Is there a gap in a qubit chain with the moves 010 ↔ 100 and 011 ↔ 101?

Each site of an infinite chain has the states |0⟩, |1⟩, and H = Σhᵢ, where hᵢ acts on 3 consecutive sites as P₁ + P₂ + 2P₃, with orthogonal projectors on
P₁: |010⟩ − 2|100⟩
P₂: |011⟩ − |101⟩
P₃: |110⟩
Bound Δ, the infimum of the positive spectrum over all finite defects and domain walls between zero-energy states.

All bounds are rounded outwards (lower ones down, upper ones up). The percentage width comes from the printed bounds, as does the percentage after “at least”, which is rounded down.

The moves conserve the count N(1). Up to period 3, the repeating patterns on which no term acts are 0 and 1.

Upper bounds. H maps a finite defect in such patterns only to other shapes and positions of it, and any positive level among these is at least Δ (z is the Bloch phase per step, tried at ±1). A search of hundreds of defects for low levels gave these examples:
- …111 0 111… only hops, in steps of 1. On it 2H = 6 − z − z⁻¹. At z = 1 this is 2.
- …000 1 000… only hops, in steps of 1. On it 5H = 5 − 2z − 2z⁻¹. At z = 1 this is 1/5.
- …000 10000110 111… reaches more than 1000 shapes. Keeping 3, 10, 40, 200, 1000 of them, always adding the narrowest neighbour (widths up to 8, 8, 8, 9, 11), and minimizing ⟨H²⟩/⟨H⟩, which ignores zero modes, gives Δ ≤ 4.15, 0.219, 0.1700, 0.16892, 0.168861.

On 4 sites, h₁+h₂ splits the strings on which it acts into connected classes:
0010 0100 1000: [[1,−2,0], [−2,5,−2], [0,−2,4]]/5, eigenvalues 0, 3/5, 7/5
0011 0101 1001: [[5,−5,0], [−5,7,−4], [0,−4,8]]/10, characteristic polynomial x(10x² − 20x + 9), eigenvalues 0, (10 − √10)/10, (10 + √10)/10
0110 1010 1100: [[25,−5,0], [−5,7,−4], [0,−4,28]]/10, characteristic polynomial 10x³ − 60x² + 103x − 38, eigenvalues 0.505, 2.59, 2.90
0111 1011 1101: [[1,−1,0], [−1,2,−1], [0,−1,5]]/2, characteristic polynomial 4x³ − 16x² + 15x − 2, eigenvalues 0.159, 1.18, 2.66
1110: 2

On 5 sites, h₁+h₂+h₃ has these lowest classes:
00010 00100 01000 10000: [[1,−2,0,0], [−2,5,−2,0], [0,−2,5,−2], [0,0,−2,4]]/5, characteristic polynomial x(x − 1)(25x² − 50x + 17), eigenvalues 0, (5 − 2√2)/5, 1, (5 + 2√2)/5
00011 00101 01001 10001: [[5,−5,0,0], [−5,7,−4,0], [0,−4,10,−4], [0,0,−4,8]]/10, characteristic polynomial x(x − 1)(50x² − 100x + 37), eigenvalues 0, (10 − √26)/10, 1, (10 + √26)/10
00110 01010 01100 10010 10100 11000: [[25,−5,0,0,0,0], [−5,9,−4,−4,0,0], [0,−4,33,0,−5,0], [0,−4,0,10,−4,0], [0,0,−5,−4,15,−4], [0,0,0,0,−4,28]]/10, eigenvalues 0.351, 1.05, 1.56, 2.63, …
00111 01011 01101 10011 10101 11001: [[5,−5,0,0,0,0], [−5,12,−5,−4,0,0], [0,−5,30,0,−5,0], [0,−4,0,13,−5,0], [0,0,−5,−5,12,−4], [0,0,0,0,−4,28]]/10, characteristic polynomial 400x⁶ − 4000x⁵ + 15140x⁴ − 27040x³ + 23101x² − 8270x + 812, eigenvalues 0.153, 0.605, 1.33, 1.75, …
01111 10111 11011 11101: [[1,−1,0,0], [−1,2,−1,0], [0,−1,6,−1], [0,0,−1,5]]/2, characteristic polynomial 2x⁴ − 14x³ + 31x² − 23x + 3, eigenvalues 0.164, 1.20, 2.25, 3.39

Lower bounds. Let εₘ be the least nonzero level of m consecutive terms with open ends. Terms more than 2 apart commute, so their products are ≥ 0, and ‖h‖ ≤ 2. Squaring the block and adding its translates, as Knabe did, then gives Δ ≥ (mεₘ − 2² × 2)/(m − 2), which no length below makes positive. More flexibly, a semidefinite program makes Σᵢⱼhᵢhⱼ/(m − |i − j|) − γΣhᵢ/m + Y⊗1 − 1⊗Y ≥ 0 on the block, where Y acts on the excited states of m − 1 terms, within each class of strings that they connect. Over all translates Y cancels and only distant products are missing, so H² ≥ γH and Δ ≥ γ.
m | largest matrix | εₘ ≥ | in the class of | unknowns in Y | γ | seconds
3 | 6 | 0.1525 | 00111 | 19 | 0.151 | 0.03
4 | 10 | 0.1475 | 000111 | 75 | 0.1672 | 0.04
5 | 20 | 0.1452 | 0000111 | 271 | 0.16855 | 0.07
6 | 35 | 0.1442 | 00000111 | 973 | 0.168807 | 0.3
7 | 70 | 0.1437 | 000000111 | – | not run | 0.02
8 | 126 | 0.1435 | 0000000111 | – | not run | 0.04
9 | 252 | 0.1434 | 00000000111 | – | not run | 0.1

What mattered at m = 6. Each version of that inequality is limited by a worst block state (uncertified), whose products at distance 0, 1, … add up to about the best γ, in units of its energy. With Y = 0 it has <1, 1, 2, 7, 42, 48% of its energy on successive terms, whereas Y forces equal shares.
version | % of its energy in the leading parts of h | products by distance | γ
Y = 0 | P₂: 64, P₃: 29, P₁: 7 | 1.286, −1.460, 0.119, 0.001, 0.0001, ≈0 | none
no products beyond distance 2 | P₂: 84, P₃: 14, P₁: 2 | 1.142, −1.133, 0.153 | 0.1615
full | P₂: 86, P₃: 13, P₁: 1 | 1.133, −1.111, 0.143, 0.004, 0.001, 0.0001 | 0.168807

So 0.168807 ≤ Δ ≤ 0.168861, a width of 0.032% of the upper bound. The level ε₉ ≤ 0.1435, with ≈0, <1, <1, <1, 1, 3, 7, 40, 49% of its energy on successive terms, lies at least 14% below Δ: the ends put it inside the bulk gap.